Chiral XY chain in the potential 0.6(1 − cos x) + 0.8(1 − cos 3x)

An infinite classical chain has planar spins at angles xᵢ, and H = Σ [W(xᵢ₊₁ − xᵢ) + V(xᵢ)], with W(d) = 1 − cos(d − a) and V(x) = 0.6(1 − cos x) + 0.8(1 − cos 3x). Bound the least energy per site, E₀, over all configurations and mean twists, for a = 40°, 60°, 90°, 125°, 135° and 170°.

Bounds are rounded outwards (lower ones down, upper ones up) after allowing for numerical error, so even a round value can move by one in the last place. Gaps come from the printed bounds.

Give the link from x to y the energy W(y − x) + (V(x) + V(y))/2 + u(y) − u(x). For any bounded u the last two terms telescope, so the cheapest link bounds E₀ from below. The symmetry (x, y) → (−y, −x) allows an odd u, so take u = Σ bₘ sin mx, with m = 1 to n. A linear program chooses the bₘ, and interval arithmetic on a refined grid, with a bound on the curvature between its points, proves each minimum. By periodicity only |y − x − a| ≤ π matters.

For a = 40°, the trial state, from a search of periodic ones, has every x = 0°. It gives E₀ ≤ 0.23396, while states with mean steps of 51.4° and 60° lie 269% and 272% higher (such comparisons use unrounded energies, and omit rivals with periods over 7 sites, which can lie closer or slightly lower). With u = 0 a cheapest link runs from about −7° to 7°, and changes sin x by 0.24, which a chain cannot do on average. Percentages are relative to the upper bound.

n | bₘ | lower bound | gap
0 | – | 0.1586 | 32%
1 | 0.66 | 0.23390 | 0.026%

For a = 60°, the trial state has every x = 0°. It gives E₀ ≤ 0.50001, while states with mean steps of 60° and 51.4° lie 66% and 73% higher. With u = 0 a cheapest link runs from about −10° to 10°, and changes sin x by 0.35.

n | bₘ | lower bound | gap
0 | – | 0.350 | 30%
1 | 0.52 | 0.4751 | 5.0%
2 | 0.628, 0.113 | 0.49997 | 0.0080%

For a = 90°, the trial state takes x = 0°, 116.8°, 243.2° and repeats 360° further on, a mean step of 120°. It gives E₀ ≤ 0.72447, while states with mean steps of 102.9° and 90° lie 0.65% and 1.1% higher. With u = 0 a cheapest link runs from about 4° to 111°, and changes sin x by 0.86.

n | bₘ | lower bound | gap
0 | – | 0.504 | 30%
1 | 0.205 | 0.6748 | 6.9%
2 | 0.173, −0.030 | 0.6760 | 6.7%
3 | 0.2044, 0.0278, −0.1217 | 0.71575 | 1.2%
5 | not listed | 0.72082 | 0.50%
8 | not listed | 0.72424 | 0.032%

For a = 125°, the trial state takes x = 0°, 117°, 243° and repeats 360° further on, a mean step of 120°. It gives E₀ ≤ 0.59471, while states with mean steps of 102.9° and 144° lie 22% and 35% higher. With u = 0 a cheapest link runs from about −117° to 2°, and changes sin x by 0.93.

n | bₘ | lower bound | gap
0 | – | 0.448 | 25%
1 | 0.161 | 0.59195 | 0.46%
2 | 0.1281, −0.0368 | 0.59352 | 0.20%
3 | 0.1320, −0.0367, 0.0221 | 0.59467 | 0.0067%

For a = 135°, the trial state takes x = 0°, 117°, 243° and repeats 360° further on, a mean step of 120°. It gives E₀ ≤ 0.62490, while states with mean steps of 102.9° and 144° lie 24% and 26% higher. With u = 0 a cheapest link runs from about −119° to 3°, and changes sin x by 0.93.

n | bₘ | lower bound | gap
0 | – | 0.476 | 24%
1 | 0.149 | 0.6115 | 2.1%
2 | 0.117, −0.038 | 0.6133 | 1.9%
3 | 0.1308, −0.0381, 0.0801 | 0.62484 | 0.0096%

For a = 170°, the trial state takes x = 10.3°, 233° and repeats 360° further on, a mean step of 180°. It gives E₀ ≤ 0.84498, while states with mean steps of 154.3° and 144° lie 4.3% and 6.6% higher. With u = 0 a cheapest link runs from about −125° to 9°, and changes sin x by 0.98.

n | bₘ | lower bound | gap
0 | – | 0.723 | 14%
1 | 0.11 | 0.8280 | 2.0%
2 | 0.0735, −0.0573 | 0.8315 | 1.6%
3 | 0.0647, −0.0733, 0.0115 | 0.84125 | 0.44%
5 | not listed | 0.84488 | 0.012%

The lower bounds took 5 s.